Bose–Bose mixture on the chain at filling 1/4 + 1/4

Each site of the infinite chain holds any number of bosons a and b, with n = n_a + n_b. A site has 2 neighbours.
H = −Σ_⟨ij⟩ K_ij + Σ u_i, with K_ij = a_i†a_j + ¼b_i†b_j + h.c. and u = ¾n_a(n_a − 1) + (3/2)n_b(n_b − 1) + ¾n_a n_b.
Bound e, the lowest energy per site at mean density ⟨n_a⟩ = 1/4 and ⟨n_b⟩ = 1/4.

Bounds and percentage ranges are rounded outwards (lower ends down, upper ends up), and the tail's coefficients down. Gaps and other percentages come from the printed numbers.

Anderson's bound writes H as a sum of overlapping cluster Hamiltonians h, each at least its lowest level. A chemical potential handles the density: replacing u by v = u + 1.7n_a + 0.2n_b shifts e by 0.475. Each h conserves N = Σ n, so small N can be diagonalized (levels at or near the minimum are rounded down, to certified floors). For the tail of large N, h is bounded by a sum of one-site floors, since K_ij ≤ κ_i + κ_j with κ = n_a + ¼n_b, and minimizing over the composition gives u ≥ (21/32)n² − ¾n_a − (3/2)n_b. Of the coefficients of n_a and n_b, the lower is used for n.
A bond has h = −K₁₂ + ½(v₁ + v₂). On |a, b⟩, |ab, 0⟩ (symmetrized) it is [0.95, −5/4; −5/4, 1.325]. For N = 0…5 the lowest levels, with their (N_a, N_b), are 0, −0.1501 (1, 0), −0.126 (1, 1), 0.245 (2, 1), 0.834 (2, 2), 1.755 (3, 2). For whole n the floor is 0.32812n² − 0.9n ≥ n − 2.74692 on each end, so h ≥ N − 5.49384, which is at least 0.5061 from N = 6 on. So e ≥ −0.475 − 0.1501 ≥ −0.626.

For the star of bonds around a site, let h be 0.5u + 0.9n_a + 0.15n_b at the centre, plus the mean of 0.5u + 0.88n_a + 0.13n_b − K over its 2 neighbours. For N = 0…7 the lowest levels, with their (N_a, N_b), are 0, −0.0744 (0, 1), −0.0747 (1, 1), 0.03 (1, 2), 0.239 (2, 2), 0.59 (3, 2), 1.055 (3, 3), 1.633 (4, 3). For whole n the floor is 0.32812n² − 0.85n ≥ 0.6n − 1.58752 on the centre and 0.16406n² − 0.435n ≥ 0.6n − 1.62846 on each of 2 tips, so h ≥ 0.6N − 4.84444, which is at least −0.0445 from N = 8 on. The stars add up to H with u replaced by u + 1.78n_a + 0.28n_b, so e ≥ −0.515 − 0.0747 ≥ −0.590.

Trial states bound e from above. The best Gutzwiller product of one-site states that was found has probabilities P(0), P(1), … ≈ 0.559, 0.384, 0.054, 0.003, <0.001, … with |⟨a⟩| = 0.49 and |⟨b⟩| = 0.46. From its unrounded amplitudes, on-site energy 0.065 and hopping −0.591 give e ≤ −0.526. Products of clusters of 2 sites, holding 1/2 of the bonds, give −0.534. Matrix-product states of bond dimension 2, 4 and 8 give −0.547, −0.553 and −0.554.

In the table, a cluster's bonds first have equal weights within a class, each with its share of its ends. Then each u, n_a, n_b and bond gets its own weight. The chemical potential is optimized for every entry. Sectors up to the listed N are certified one by one, on symmetric states, which hold the lowest level by Perron–Frobenius. Gaps from the reweighted bounds to −0.554 are relative to T = 0.600, the size of the hopping energy in the matrix-product state.
clusters | sites | N ≤ | states in the largest sector | e ≥ (equal) | e ≥ (reweighted) | gap | seconds
bonds | 2 | 18 | 50 | −0.626 | −0.626 | 12% | 0.6
stars | 3 | 10 | 225 | −0.590 | −0.590 | 6.0% | 0.8
4 consecutive sites | 4 | 12 | 3536 | −0.588 | −0.587 | 5.5% | 4

Once averaged over the lattice's symmetries, a state has the same ⟨n⟩, ⟨u⟩ and ⟨K⟩ throughout each class, and reweighting exploits that. The optimum of the equally weighted 4 consecutive sites has these uncertified averages:
part | averages | its best share of the class's u or K
α: 2 sites of degree 1 | ⟨n⟩ = 0.50, ⟨u⟩ = 0.026 | 0.15
β: 2 sites of degree 2 | ⟨n⟩ = 0.50, ⟨u⟩ = 0.032 | 0.85
2 bonds α–β | ⟨K⟩ = 0.62 | 0.49
1 bond β–β | ⟨K⟩ = 0.61 | 0.51
After reweighting, ⟨u⟩ = 0.032 on sites and ⟨K⟩ = 0.62 on bonds. Leaving the weights of n, of u or of the bonds unoptimized gives −0.587, −0.587 or −0.587. With all weights free, also making equivalent sites agree on every P(n) up to n = 4 adds nothing visible. At the reweighted optimum (−0.587) the 4-site cluster has N = 2, and P(n) ≈ 0.543, 0.414, 0.043, <0.001, … on a site of degree 2, against 0.548, 0.405, 0.046, 0.001, <0.001, … in the matrix-product state. Thus −0.587 ≤ e ≤ −0.554, and the Gutzwiller bound is too high by 4.6% to 11% of T.

With the hopping scaled by s, using reweighted stars:
s | e ≥ | Gutzwiller e ≤
1/4 | −0.135 | −0.103
1/2 | −0.282 | −0.237
3/4 | −0.435 | −0.380
5/4 | −0.745 | −0.675
3/2 | −0.900 | −0.825
2 | −1.212 | −1.128
As e is concave in s, the true hopping energy at s = 1 is at least (−1.212 + 0.554)/1 = −0.658 and at most (−0.554 + 0.135)/0.75 < −0.558.